Ten spin-polarized electrons on Haldane's sphere at 2l = 15 with softened Coulomb repulsion

N = 10 spin-polarized electrons share the 16 orbitals of one Landau level on a sphere, a finite shell with l = 15/2. That is the value 2l = (3/2) N of the conjugate Laughlin ν = 2/3 state. With n_m the number of pairs of angular momentum 2l − m (m odd), and Haldane's pseudopotentials V_m as coefficients,
H = 0.4123 n₁ + 0.2931 n₃ + 0.2443 n₅ + 0.2181 n₇ + 0.2024 n₉ + 0.1928 n₁₁ + 0.1874 n₁₃ + 0.1852 n₁₅.
These are the rounded values for 1/√(r² + 1) (in units of e²/εℓ) in the n = 0 Landau level, with r the chord in magnetic lengths ℓ and radius √(15/2). There is no neutralizing background. Bound the ground-state energy E.

Bounds are rounded outwards (lower ones down, upper ones up), and the certificate's constant down. Gaps come from the printed numbers, and the shares of the excess are rounded to sum to 100%.

The 8 numbers n_m ≥ 0 sum to 45. Spread evenly over the pair states they give 12.6041, the mean energy of all 8,008 states. The occupations 0111110000111110 of the L_z orbitals give E ≤ 12.2886. An unrestricted determinant (0.1 s) gives E ≤ 12.2357. The best vector in 338 occupation states (30 ms) gives E ≤ 12.1243. Gaps to the best upper bound are given as shares of the 0.4798 gained below that mean.

Minimizing ⟨H⟩ over mean n_m, under conditions that every state obeys, bounds E from below. The rank-k density multipole has the square G_k = 10 + 2 Σ R_k(m) n_m ≥ 0, where the 6j symbol in R_k(m) = 16(−1)^m{15/2 15/2 15−m; 15/2 15/2 k} makes it a polynomial in x = (15 − m)(16 − m)/127.5 − 1: R₁ = x, R₂ = (255 x² + 2 x − 85)/168. The six holes form h_m = n_m − (1/4) w_m ≥ 0 pairs in a channel of w_m states, so n₁ ≥ 29/4, n₃ ≥ 25/4, n₅ ≥ 21/4 and so on.
With G₁ alone, the minimum 11.1526 has n₃ = 75/23 and n₅ = 960/23, where R₁ ≈ 0.224, −0.137 and G₁ = 0. Dually, with rounded multipliers, every V_m ≥ 0.2628 + 0.1353 R₁, and Σ R_k n_m ≥ −5, so E ≥ 45·0.2628 − 5·0.1353 ≥ 11.1495.
With G₁ and G₂ alone, the minimum 11.7416 has n₃ ≈ 27.72, n₅ ≈ 7.06 and n₁₅ = 225/22, where R₂ ≈ −0.427, −0.479, 1.000 and G₁ = G₂ = 0. Dually, again with rounded multipliers, every V_m ≥ 0.2793 + 0.1301 R₁ + 0.0359 R₂, so E ≥ 45·0.2793 − 5·0.1660 ≥ 11.7385.
With G₁, …, G₃ alone, the minimum 11.9964 has n₁ ≈ 4.13, n₃ ≈ 22.56, n₉ ≈ 15.81 and n₁₁ ≈ 2.50, where R₃ ≈ −0.282, −0.334, 0.268, −0.221 and G₁ = G₂ = G₃ = 0.
With G₁, …, G₄ alone, the minimum 11.9994 has n₁ ≈ 4.21, n₃ ≈ 22.33, n₇ ≈ 0.0200, n₉ ≈ 17.40 and n₁₅ ≈ 1.04, where R₄ ≈ −0.470, 0.162, −0.156, −0.441, 1.000 and G₁ = G₂ = G₃ = G₄ = 0.
Each row gives the bound, and the multipole that its minimum violates most, both from unrounded n_m.
conditions | E ≥ | gap | worst multipole | time
G_k, k ≤ 1 | 11.1526 | 203% | G₂ = −33 | <1 ms
G_k, k ≤ 2 | 11.7416 | 80% | G₉ = −27 | <1 ms
G_k, k ≤ 3 | 11.9964 | 27% | G₇ = −9.7 | <1 ms
G_k, k ≤ 4 | 11.9994 | 26% | G₇ = −15 | <1 ms
G_k, k ≤ 5 | 11.9994 | 26% | G₇ = −15 | 1 ms
G_k, k ≤ 6 | 11.9994 | 26% | G₇ = −15 | 1 ms
G_k, k ≤ 8 | 12.0200 | 22% | G₉ = −3.5 | 2 ms
G_k, k ≤ 10 | 12.0373 | 18% | all ≥ 0 | 2 ms
all G_k, holes | 12.0973 | 5.6% | all ≥ 0 | 5 ms
Onsager's choice, subtracting the potential's own multipole expansion, gives 11.8694 (gap 53%).

A rounded certificate for the full linear program subtracts
0.06304 G₁ + 0.01611 G₂ + 0.00179 G₁₀ + 0.00201 G₁₁ + 0.04684 h₁ + 0.00192 h₉ + 0.00177 h₁₁
from H, leaving the constant −0.479688 and pair energies ≥ 0.279483. So E ≥ 45·0.279483 − 0.479688 ≥ 12.0970. The best trial state's excess of 0.0273 over that sits, by unrounded values, in G₂ (37%), G₁₁ (23%), G₁₀ (17%), h₉ (11%), h₁₁ (8%) and h₁ (3%), with the other 1% in smaller terms. The unrounded certificate, which isn't printed, proves the stronger 12.0973.

For cubic O, O†O + OO† has no three-body part, so it constrains the n_m too. Its positivity for O = a†a†a† (T1: 18 blocks up to 3×3, 40 ms) gives 12.1016 (gap 4.7%). Adding O = a†a†a (T2: 22 blocks up to 8×8, 90 ms) gives 12.1181 (gap 1.3%). In all, 12.1181 ≤ E ≤ 12.1243, with the lower bound from the run with T2, whose own certificate isn't printed.

The mean n_m at each optimum, and the structure factor from all the unrounded n_m (uncertified):
m | x | spread evenly | linear program | + T1, T2 | best trial
1 | 0.65 | 10.88 | 7.25 | 7.25 | 7.27
3 | 0.22 | 9.38 | 10.27 | 11.90 | 12.18
5 | −0.14 | 7.88 | 13.31 | 9.32 | 8.68
7 | −0.44 | 6.38 | 4.33 | 5.99 | 6.07
9 | −0.67 | 4.88 | 3.25 | 4.40 | 4.74
11 | −0.84 | 3.38 | 2.25 | 3.32 | 3.49
13 | −0.95 | 1.88 | 2.99 | 2.36 | 2.12
15 | −1.00 | 0.38 | 1.35 | 0.47 | 0.45
G_k/10 for k = 1, …, 12, linear program: 0, 0, 0.17, 1.69, 0.23, 0.52, 0.47, 0.93, 0.22, 0, 0, 0.40.
+ T1, T2: 0.00, 0.04, 0.34, 1.05, 0.79, 0.62, 0.46, 0.35, 0.28, 0.20, 0.30, 0.34.
Best trial: 0.00, 0.06, 0.36, 0.94, 0.88, 0.64, 0.42, 0.31, 0.24, 0.25, 0.32, 0.38.

Adding ⟨H⟩ ≤ 12.1243 and extremizing each quantity proves that every ground state has 7.25 ≤ ⟨n₁⟩ ≤ 7.39, 11.46 ≤ ⟨n₃⟩ ≤ 12.45, 7.72 ≤ ⟨G₄⟩ ≤ 12.41 and G₁ ≤ 0.0949. As L(L + 1) = 63.75 G₁, its angular momentum is L ≤ 2, out of a possible 30.